The best order of 5 unequal parallel dipoles in a linear harmonic trap

5 classical particles move on the x axis: 1 of kind A (moment q = 1, trap energy 1.5x²), 3 of kind B (moment q = 2, trap energy x²) and 1 of kind C (moment q = 4, trap energy x²). A pair at distance r adds qq′/r³. Find the order in the ground state, and enclose its energy E₀.

Bounds, including the cost of other orders, are rounded outwards (lower ones down, upper ones up), and the closest rival's energy down and its slack up. Percentages come from the printed bounds.

Clusters first. Write each trap energy as kx²/2. The k total 11, so Lagrange's identity bounds the trap energy below by Σ_pairs kk′r²/22, and each pair can be minimized alone.
pair | number | energy | best r | minimum
AB | 3 | (3/11)r² + 2/r³ | 1.615 | 1.1861
AC | 1 | (3/11)r² + 4/r³ | 1.856 | 1.5651
BB | 3 | (2/11)r² + 4/r³ | 2.012 | 1.2271
BC | 3 | (2/11)r² + 8/r³ | 2.312 | 1.6192
So E₀ ≥ 13.66. The sum of a triple's three such pair energies has the minimum (certified as below) BAB 4.134 (×3), BAC 4.868 (×3), BBB 4.861 (×1), BBC 5.677 (×3). Each pair lies in 3 triples, and dividing the total by 3 gives E₀ ≥ 16.29. The 5 clusters of 4, divided by 3, give 19.99.

In a fixed order each pair energy is convex in x′ − x, so it lies above its tangent at trial positions, a constant force 3qq′/r⁴. The particles then decouple. With G the net force on one from the others, minimizing kx²/2 − Gx gives E ≥ E_trial − Σ (kx − G)²/(2k) for that whole order. Take BBABC at −2.35, −1.06, −0.04, 0.97, 2.49. For each later particle, a row gives the distance, the pair energy and the force on that particle.
B₁ | 1.29, 1.863, 4.333 | 2.31, 0.162, 0.211 | 3.32, 0.109, 0.099 | 4.84, 0.071, 0.044
B₂ | 1.02, 1.885, 5.543 | 2.03, 0.478, 0.707 | 3.55, 0.179, 0.151
A₃ | 1.01, 1.941, 5.766 | 2.53, 0.247, 0.293
B₄ | 1.52, 2.278, 4.496
particle | G | kx | slack
B₁ | −4.687 | −4.7 | 4.2×10⁻⁵
B₂ | −2.068 | −2.12 | 0.00068
A₃ | −0.305 | −0.12 | 0.0057
B₄ | 2.076 | 1.94 | 0.0046
C₅ | 4.984 | 4.98 | 4.0×10⁻⁶
The rows' pair energies sum to 2.205 + 2.542 + 2.188 + 2.278, and the trap adds 13.790. The minimum for BBABC is therefore in [22.991, 23.003].

trial for BBABC | lower | upper | gap/E₀
equal spacing 1.2 from −2.4, matched to the equilibrium | −24 | 25 | 213%
equilibrium rounded to 0.1 | 19.4 | 23.2 | 17%
equilibrium rounded to 0.01 | 22.991 | 23.003 | 0.052%
equilibrium rounded to 0.001 | 23.00223 | 23.00235 | 0.00052%
Measured from the final upper bound, the cluster bounds leave 41%, 29% and 13%.

The closest rival, BBBAC, taken at −2.48, −1.21, −0.04, 0.95, 2.3, has the unbalanced forces −0.081, 0.195, −0.224, 0.102, 0.017, so it can't go below its energy less its slack, 23.803 − 0.026 = 23.777. Certifying all 10 orders (up to reflection) at their equilibria, in interval arithmetic, took 0.02 s.
rank | order | spacings | E, at least
1 | BBABC | 1.29, 1.02, 1.02, 1.52 | 23.00233
2 | BBBAC | 1.28, 1.16, 0.99, 1.35 | 23.802
3 | BABBC | 1.14, 0.99, 1.16, 1.51 | 24.07
4 | BBACB | 1.28, 1.02, 1.19, 1.48 | 24.76
5 | BABCB | 1.13, 0.98, 1.36, 1.47 | 26.06
6 | BACBB | 1.14, 1.15, 1.35, 1.26 | 26.49
7 | ABBBC | 1.01, 1.13, 1.15, 1.49 | 27.36
8 | ABBCB | 1.00, 1.13, 1.34, 1.45 | 29.47
9 | ACBBB | 1.17, 1.33, 1.14, 1.25 | 29.52
10 | ABCBB | 1.00, 1.31, 1.33, 1.25 | 30.15
The first equilibrium's energy is at most 23.00234. So 23.00233 ≤ E₀ ≤ 23.00234, and the ground state is BBABC. Any inequivalent order costs at least 0.79 more, about 3.4% of E₀.